The ground-state spin of Fe₆ as a sulfide-bridged prismane

All 6 sites are Fe³⁺ (s = 5/2). H = Σ J Sᵢ·Sⱼ over 12 bonds (model values, cm⁻¹):
J = 400 on 1–2, 1–6, 2–3, 3–4, 4–5, 5–6
J = 250 on 1–3, 1–5, 2–4, 2–6, 3–5, 4–6
Without diagonalizing, which total spin from 0 to 15 has the least energy E(S)? M is the total Sᶻ.

Bounds are rounded outwards (lower ones down, upper ones up). Differences and the percentage come from the printed bounds.

Lieb–Mattis fails on the loop 1–2–3–1, with its 3 antiferromagnetic bonds. A best collinear state turns 2, 5 down and frustrates 1–3, 1–6, 3–4, 4–6, for an energy −24375 + 2×8125 = −8125 and |M| = 5. Others tie with it at |M| = 0.

S(A) sums the spins on the sites A, and a ⊗ b → c gives the sizes of two spins and of their sum. In a coupled state Sᵢ acts as gᵢS(A) (projection theorem), with g = 1 at first. Joining A to B adds the energy K times the product S(A)·S(B), where K = Σ J gᵢgⱼ over the bonds between them:
  Align S(1,4) to 5: g = 1/2.
  Align S(2,5) to 5: g = 1/2.
  Align S(3,6) to 5: g = 1/2.
  S(1,4) with S(2,5), 5 ⊗ 5 → 5: product (30 − 30 − 30)/2 = −15, K = 2×400×(1/2)×(1/2) + 2×250×(1/2)×(1/2) = 325, energy −4875; g scales by 1/2 and 1/2.
  S(1,2,4,5) with S(3,6), 5 ⊗ 5 → 0: product (0 − 30 − 30)/2 = −30, K = 4×250×(1/4)×(1/2) + 4×400×(1/4)×(1/2) = 325, energy −9750.
So min E ≤ −4875 − 9750 = −14625, with S = 0. A matrix-product state certifies E(0) ≤ −14710. Any sector with a lower bound above that is out.

Split H − 975M into solvable pieces, whose minima add up to a lower bound. M′ is a piece's own M:
  100 S(1,2,3)² − 300M′ is least at spin 1/2: 100×0.75 − 300×(1/2) = −75; likewise S(1,2,6)², S(1,5,6)², S(2,3,4)², S(3,4,5)² and S(4,5,6)²
  25 S(1,3,5)² − 75M′ is least at spin 1/2: 25×0.75 − 75×(1/2) = −18.75; likewise S(2,4,6)²
Bonds in several pieces get their full J: 2×200 = 400 on 1–2; 200 + 50 = 250 on 1–3 (and bonds equivalent by symmetry). The pieces' fields total 3×300 + 75 = 975 on every site. Subtract the squares' s(s+1) terms, 17062.5. The sum is −6×75 − 2×18.75 − 17062.5 = −17550, so at M = S, E(S) ≥ −17550 + 975S. That reaches −14710 at S ≈ 2.91, and excludes S ≥ 3.

A moment bound minimizes ⟨H⟩ requiring only ⟨O†O⟩ ≥ 0 for spin polynomials O of a given degree (at degree 3, scalars and vectors on connected sites), and that S² acts as S(S+1) in the moments used. Optimality adds two facts about a sector's lowest state: ⟨[H, Sᵢ·Sⱼ×Sₖ]⟩ = 0, and ⟨[O, [H, O]]⟩ ≥ 0 for O = Σ c Sᵢ·Sⱼ. Certified bounds on E(S) (costs are for S = 0), with a dash where one wasn't run:
S | multiplets | degree 1 (3 moments, <0.1 s) ≥ | degree 2 (20, <0.1 s) ≥ | + optimality (20, <0.1 s) ≥ | + degree 3 (91, 2 s) ≥ | trial ≤
0 | 111 | −17063 | −14762 | −14760 | −14711 | −14710
1 | 315 | −16738 | −14439 | −14439 | −14387 | −14386
2 | 475 | −16088 | −13792 | – | – | –
3 | 575 | −15113 | −12818 | – | – | –
The spins not listed are already excluded.

Degree 1 removes none; degree 2 removes S = 1 and 2. E(0) is enclosed to 1 cm⁻¹ (0.0068% of 14710). So the ground state has S = 0. The lowest level of another spin lies between −14387 + 14710 = 323 and −14386 + 14711 = 325 cm⁻¹ higher.

Uncertified, symmetrized ⟨Sᵢ·Sⱼ⟩ at S = 0 in the last relaxation (trial state in brackets), for one bond of each symmetry class: −3.93 (−3.93) on 1–2, −3.51 (−3.52) on 1–3.